The transverse-field Ising model on a 14-site fragment of the square lattice, at Γ = 4

With Pauli matrices on 14 sites, H = C − Γ Σ Xᵢ and C = Σ J ZᵢZⱼ over 17 bonds:
J = 1 on the path 5–6–…–10, 1–2, 1–5, 2–6, 3–4, 3–9, 4–10, 5–11, 6–12, 9–13, 10–14, 11–12, 13–14
Bound the lowest energy E₀.

Bounds are rounded outwards (lower ones down, upper ones up), and the values g(b) are rounded down before they are summed. Errors come from the printed bounds.

C is least, −17, in 2 configurations, such as {1,3,6,8,10,11,13} down. So −17 − 14×4 = −73 ≤ E₀ ≤ −56, the energy with every X = 1. Give each site half of its bonds' energy, of size at most ½Σ|J|. Xᵢ anticommutes with that, so E₀ ≥ −10×√(4² + 1²) − 2×√(4² + 1.5²) − 2×√(4² + 2²) ≥ −58.720.

No off-diagonal element is positive, so E₀ ≥ min Hψ/ψ over configurations, for any ψ > 0 (Barta). Take ψ = r^(C/2) with r = 0.8846. If flipping site i raises C by 2bᵢ, then Hψ/ψ = Σ g(bᵢ) with g(b) = −b/2 − 4×0.8846ᵇ, which is at least −4.45 at b = 4, −4.269 at 3, −4.131 at 2, −4.039 at 1, −4 at 0, −4.022 at −1, −4.112 at −2, −4.279 at −3, −4.533 at −4. The worst configuration at each value of C:
C | configurations | down spins of the worst | Hψ/ψ
−17 | 2 | {1,3,6,8,10,11,13} | 2g(4) + 2g(3) + 10g(2) ≥ −58.748
−15 | 6 | {2,3,5,7,8,10,12,13} | 2g(4) + 2g(3) + 8g(2) + 2g(0) ≥ −58.486
−13 | 30 | {2,4,5,7,9,12} | 2g(4) + g(3) + 8g(2) + g(1) + g(0) + g(−2) ≥ −58.368
−11 | 110 | {1,3,6,8,11,13} | g(4) + g(3) + 9g(2) + 2g(0) + g(−3) ≥ −58.177
−9 | 288 | {1,3,8,10,11,13} | g(4) + g(3) + 7g(2) + g(1) + 3g(0) + g(−4) ≥ −58.208
−7 | 696 | {2,3,5,6,7,8,10,12,13} | g(4) + g(3) + 6g(2) + g(1) + 3g(0) + g(−2) + g(−4) ≥ −58.189
−5 | 1458 | {2,4,5,7,12} | g(4) + g(3) + 6g(2) + 2g(0) + g(−1) + 2g(−2) + g(−4) ≥ −58.284
−3 | 2434 | {1,6,8,11} | g(4) + g(3) + 6g(2) + 5g(−2) + g(−3) ≥ −58.344
−1 | 3168 | {2,5,7,12} | g(4) + g(3) + 5g(2) + g(0) + 4g(−2) + g(−3) + g(−4) ≥ −58.634
1 | 3168 | {1,6,11} | g(4) + g(3) + 4g(2) + g(0) + 5g(−2) + g(−3) + g(−4) ≥ −58.615
3 | 2434 | {2,5,12} | g(3) + 5g(2) + 6g(−2) + g(−3) + g(−4) ≥ −58.408
5 | 1458 | {1,6} | g(4) + 2g(2) + g(1) + 2g(0) + 6g(−2) + g(−3) + g(−4) ≥ −58.235
7 | 696 | {2,5} | g(3) + 2g(2) + 2g(0) + 7g(−2) + g(−3) + g(−4) ≥ −58.127
9 | 288 | {1,11} | 2g(2) + g(1) + 2g(0) + 6g(−2) + g(−3) + 2g(−4) ≥ −58.318
11 | 110 | {1,2,5,6,7,12} | g(2) + 3g(0) + g(−1) + 6g(−2) + g(−3) + 2g(−4) ≥ −58.17
13 | 30 | {1} | g(2) + g(0) + g(−1) + 8g(−2) + g(−3) + 2g(−4) ≥ −58.394
15 | 6 | {1,2,5,6,7,11,12} | 2g(0) + 8g(−2) + 2g(−3) + 2g(−4) ≥ −58.52
17 | 2 | {} | 10g(−2) + 2g(−3) + 2g(−4) ≥ −58.744
So Barta's bound is E₀ ≥ −58.748.

The eigenvector certifies −57.09276 ≤ E₀ ≤ −57.09275. It has mean X ≈ 0.98, and weight ≈ 0.0011 on the 2 minima of C. Optimized Barta and Rayleigh bounds, with sizes counted after symmetry, and errors from that upper end relative to the 1.09275 that it gains below −56:
  log ψ ∝ C (1 parameter): −58.738 (151%) and −57.081 (1.1%)
  a weight per bond (6 parameters): −58.643 (142%) and −57.081 (1.1%)
  + ZᵢZⱼ at distance 2 (13 parameters, 0.1 s): −57.276 (17%) and −57.09250 (0.023%)
  + all ZᵢZⱼ (28 parameters, 0.3 s): −57.147 (5.0%) and −57.09272 (<0.01%)
  + any function of each bᵢ (31 parameters, 0.3 s): −57.112 (1.8%) and −57.09275 (<0.01%)
Minimizing ⟨H⟩ subject only to ⟨O†O⟩ ≥ 0 needs no enumeration. It gives −57.109 (1.5%; 89 moments) with O spanned by 1 and single Paulis, −57.109 (1.5%; 165 moments) with bond ZZ too and −57.09287 (0.011%; 896 moments, 0.6 s) with all bond strings.

The two simple lower bounds at other fields, each retuned:
Γ | anticommutation ≥ | r | Barta ≥ | E₀ ≤
0.25 | −17.39 | 0.432 | −17.53 | −17.19
1 | −22.22 | 0.6664 | −22.43 | −20.15
3 | −45.55 | 0.8511 | −45.59 | −43.49
10 | −141.12 | 0.9514 | −141.13 | −140.42